A spin-4 Bose gas with collision energies 0, 1, 2, 9, 9: bounds for all particle numbers

N bosons of spin f = 4 share one spatial mode, so each has 9 states. With n_F the number of pairs of total spin F = 0, 2, 4, 6, 8,
H = n₂ + 2 n₄ + 9 n₆ + 9 n₈.
Bound the ground-state energy E_N for every N, and the energy per pair e = lim 2E_N/N².

After allowing for any numerical error, bounds are rounded outwards (lower ones down, upper ones up), and the certificate's constant and x_F terms down. Gaps and percentages come from the printed numbers.

The energy per pair is linear in the fractions x_F of pairs with each F, and any condensate bounds it from above. In one Zeeman state the x_F are squared Clebsch–Gordan coefficients, and the energies are about 9 for |4⟩, 9 for |3⟩, 6.797 for |2⟩, 6.010 for |1⟩ and 5.713 for |0⟩. The lowest has x = (1/9, 100/693, 162/1001, 20/99, 490/1287). Among all superpositions of two Zeeman states, the following have the two lowest interior minima. The state √p |4⟩ + √(1 − p) |−4⟩ has 9 p² + 9 (1 − p)² + (2842/1287) p(1 − p), which is 6502/1287 ≤ 5.053 at p = 1/2. The state √p |1⟩ + √(1 − p) |−1⟩ has at most 6.0097 p² + 6.0097 (1 − p)² + 9.5310 p(1 − p), which is at most 5.388 at p = 1/2. A search over all 9 amplitudes finds nothing below the best of these, so e ≤ 5.053, with x ≈ (0.111, 0.283, 0.098, 0.008, 0.500).

For k = 1, …, 8, the rank-k multipole's square, N + 2 Σ R_k(F) n_F with the 6j symbol R_k(F) = 9{4 4 F; 4 4 k}, isn't negative. So G_k = Σ R_k(F) x_F ≥ −1/(N − 1), which tends to 0. Minimizing over the x_F under such conditions bounds e from below. Start from e ≥ 0 at x₀ = 1, and each time impose the violated one that gains most. Bounds come from the unrounded minima.
1. G₁ = (−20 x₀ − 17 x₂ − 10 x₄ + x₆ + 16 x₈)/20 is −1 there. Imposing G₁ ≥ 0 gives e ≥ 4.692, at x₄ = 8/13 and x₈ = 5/13. In its place, G₃ (which was −1.0) would give 1.313, G₇ (which was −1.0) would give 0.797 and G₅ (which was −1.0) would give 0.698.
2. G₅ = (−572 x₀ + 247 x₂ − 166 x₄ + 241 x₆ + 16 x₈)/572 is −0.168 there. Imposing G₅ ≥ 0 gives e ≥ 4.876, at x₂ = 16/77, x₄ = 32/91 and x₈ = 63/143. In its place, G₄ (which was −0.11) would give 4.746.
3. G₄ = (2002 x₀ − 299 x₂ − 467 x₄ + 721 x₆ + 196 x₈)/2002 is −0.0699 there. Imposing G₄ ≥ 0 gives e ≥ 4.938, at x₀ ≈ 0.047, x₂ ≈ 0.242, x₄ ≈ 0.243 and x₈ ≈ 0.468.
All 8 now hold. As Σ x_F = 1,
x₂ + 2 x₄ + 9 x₆ + 9 x₈ ≥ 4.9387 + 4.935 G₁ + 0.9027 G₅ + 0.8985 G₄ + 3.1106 x₆,
so for every N, 4.9387 N(N − 1) − 6.7362 N ≤ 2E_N ≤ (6502/1287) N(N − 1). This certificate is rounded.

Unrounded, the best condensate has G₁ = 0, G₂ ≈ 0.51, G₃ = 0, G₄ ≈ 0.098, G₅ = 0, G₆ ≈ 0.0056, G₇ = 0, G₈ ≈ 0.26. With its energy rounded up to 5.053, the excess of 0.1143 over 4.9387 comes from the certificate's terms (multiplier times value in the unrounded state), led by 0.8985·0.0979 for G₄ (77%) and 3.1106·0.00808 for x₆ (22%). The other 1% is rounding.

Any q of the bosons have at least the q-particle ground energy, so that energy per pair also bounds e. It can be taken for the plain H, or after subtracting the best multiples of the G_k.
q | levels | e ≥, plain | e ≥, with G_k | gap | time
2 | 5 | 0.000 | 4.938 | 7.9% | <1 ms
3 | 13 | 1.999 | 4.939 | 7.8% | 0.1 s
4 | 33 | 3.410 | 4.988 | 4.5% | 0.3 s
6 | 151 | 4.060 | 5.028 | 1.7% | 0.5 s
8 | 526 | 4.342 | 5.039 | 0.96% | 2 s
Gaps are shares of 293/45 − 5.053, the gain over the mean pair energy. So 5.039 ≤ e ≤ 5.053, with the lower bound from the row q = 8, whose own certificate isn't printed. With the energy capped at that upper bound, the linear program proves that the optimal condensate has 0.036 ≤ x₀ and a spin per boson, √(20 G₁), of at most 0.68.

At finite N, the bounds on E_N are:
N | ≥ (same certificate) | ≥ (linear program at this N) | ≤ (diagonalization) | ≤ (condensate)
6 | 53.8 | 54.5 | 61.0 | 75.8
8 | 111.3 | 111.6 | 121.6 | 141.5
9 | 147.4 | 147.5 | 162.0 | 181.9
12 | 285.5 | 285.5 | 303.5 | 333.5
16 | 538.7 | 538.7 | 566.2 | 606.3